A dilute two-dimensional Bose gas with four repulsive steps

Spinless bosons fill the plane, with ħ = mass = 1 and a pair potential v(r) that is 100 up to r = 0.2, 25 up to r = 0.6, 9 up to r = 0.8, 1 up to r = 1 and 0 beyond. We bound the ground-state energy per particle, e, in the thermodynamic limit, at the densities n = 0.00005, n = 5×10⁻¹¹, n = 5×10⁻²⁴ and n = 2×10⁻⁵⁷.

Bounds on e are rounded outwards (lower ones down, upper ones up), and the gaps between them come from the printed numbers. Each k² is rounded down.

Solve ∇²f = vf outwards, with I₀(κr) and K₀(κr), κ = √v: κ = 10 gives f′/f = 6.978 at r = 0.2, κ = 5 gives f′/f = 4.121 at r = 0.6, κ = 3 gives f′/f = 2.804 at r = 0.8 and κ = 1 gives f′/f = 1.6242 at r = 1. Matching ln(r/a) gives the scattering length a = exp(−1/1.6242) = 0.5403. Energies marked * are in units of the dilute limit, 2πn/|ln na²|.

Dyson's lemma. If −∇²f + vf = k²f has f > 0 and f′ ≥ 0 up to R, then integrating along rays in the other particles' Voronoi cells gives H ≥ k²X/2, where X counts the particles with a neighbour within R. The others form a packing, so their share is at most 2/(√3 nR²) (Thue), and e ≥ k²(1 − share)/2.

From above, take such an f with f′(b) just above 0, scaled to 1 from b on. Its product over pairs has e = (n/2)∫g(v − ½∇²ln f) (Jackson–Feenberg). The bracket is nonnegative, and as f ≤ 1 the pair distribution obeys g ≤ f²/(1 − h)², with h = n∫(1 − f²). So e ≤ e₂/(1 − h)², where e₂ = (n/2)∫(f′² + vf²).

Quantity | n = 0.00005 | n = 5×10⁻¹¹ | n = 5×10⁻²⁴ | n = 2×10⁻⁵⁷
na² | 0.0000146 | 1.46×10⁻¹¹ | 1.46×10⁻²⁴ | 5.84×10⁻⁵⁸
R | 220 | 210000 | 6.7×10¹¹ | 3.4×10²⁸
k² | 0.00000781 | 3.73×10⁻¹² | 1.64×10⁻²⁵ | 2.63×10⁻⁵⁹
packed share | 0.477 | 0.524 | 0.5145 | 0.499
e* ≥ | 0.0723 | 0.0705 | 0.0695 | 0.0690
b | 60 | 60000 | 2×10¹¹ | 8×10²⁷
h | 0.06268 | 0.02484 | 0.01191 | 0.00311
e₂* | 1.23834 | 1.09612 | 1.03974 | 1.01973
e* ≤ | 1.4095 | 1.1527 | 1.0650 | 1.0262

Cells (Lieb–Yngvason). In Neumann cells of side ℓ, keep a share η of the kinetic energy, with gap Δ = ηπ²/(2ℓ²), and turn the rest into UX, with U = (1 − η)k²/2. In the constant state |0⟩ of p particles, let q be the chance that a pair is within R, and q₀ ≤ 1 its value without walls. Then ⟨X⟩ ≥ x = p(q/q₀)(1 − (1 − q₀)^(p−1)), and counting pairs gives ⟨X²⟩/⟨X⟩ ≤ w = min(p, p(p − 1)q[2 + (p − 2)(4q₀ + (p − 3)q)]/x). Since X ≥ X|0⟩⟨0|X/⟨X⟩, the cell's energy Eₚ is at least the smaller root of E² − (Δ + Uw)E + ΔUx, and E₁ = 0. If Eₚ ≥ μp − c up to a p at which Eₚ ≥ μp, superadditivity extends that to all p, and e ≥ μ − c/(nℓ²). The tables show a few p, and their x, w and Eₚ* use unrounded inputs.

n = 0.00005: ℓ = 200, R = 64, k² = 0.00012 and η = 0.63 give Δ* = 2.75, U* = 0.787 and q = 0.2396. Take μ* = 0.2293.
p | 2 | 3 | 5
x | 0.4791 | 1.206 | 2.935
w | 2.000 | 3.000 | 5.000
Eₚ* | 0.2549 | 0.5760 | 1.148
Eₚ* − μ*p | −0.2037 | −0.1119 | 0.0015
The worst of all p ≤ 5 is p = 1, so e* ≥ 0.2293 − 0.2293/2, which certifies 0.114.

n = 5×10⁻¹¹: ℓ = 210000, R = 66000, k² = 4.18×10⁻¹¹ and η = 0.47 give Δ* = 4.18, U* = 0.880 and q = 0.2324. Take μ* = 0.3042.
p | 2 | 4 | 6
x | 0.4648 | 2.013 | 3.792
w | 2.000 | 4.000 | 6.000
Eₚ* | 0.3032 | 1.126 | 1.827
Eₚ* − μ*p | −0.3052 | −0.0908 | 0.0018
The worst of all p ≤ 6 is p = 2, so e* ≥ 0.3042 − 0.3052/2.205, which certifies 0.165.

n = 5×10⁻²⁴: ℓ = 6.6×10¹¹, R = 2.2×10¹¹, k² = 1.59×10⁻²⁴ and η = 0.29 give Δ* = 5.74, U* = 0.986 and q = 0.2565. Take μ* = 0.3948.
p | 2 | 4 | 6
x | 0.5129 | 2.128 | 3.893
w | 2.000 | 4.000 | 6.000
Eₚ* | 0.3969 | 1.466 | 2.374
Eₚ* − μ*p | −0.3927 | −0.1132 | 0.0052
The worst of all p ≤ 6 is p = 1, so e* ≥ 0.3948 − 0.3948/2.178, which certifies 0.213.

n = 2×10⁻⁵⁷: ℓ = 3.7×10²⁸, R = 9.3×10²⁷, k² = 3.59×10⁻⁵⁸ and η = 0.3 give Δ* = 11.3, U* = 1.32 and q = 0.1581. Take μ* = 0.5380.
p | 2 | 6 | 9
x | 0.3163 | 3.199 | 5.949
w | 2.000 | 6.000 | 9.000
Eₚ* | 0.3468 | 2.930 | 4.843
Eₚ* − μ*p | −0.7292 | −0.298 | 0.001
The worst of all p ≤ 9 is p = 2, so e* ≥ 0.5380 − 0.7292/2.738, which certifies 0.271.

Result | n = 0.00005 | n = 5×10⁻¹¹ | n = 5×10⁻²⁴ | n = 2×10⁻⁵⁷
e* ≥, cells reoptimized for Temple's Ux(Δ − Uw)/(Δ − Ux) | 0.0831 | 0.131 | 0.189 | 0.246
best gap/upper bound | 92% | 86% | 80% | 74%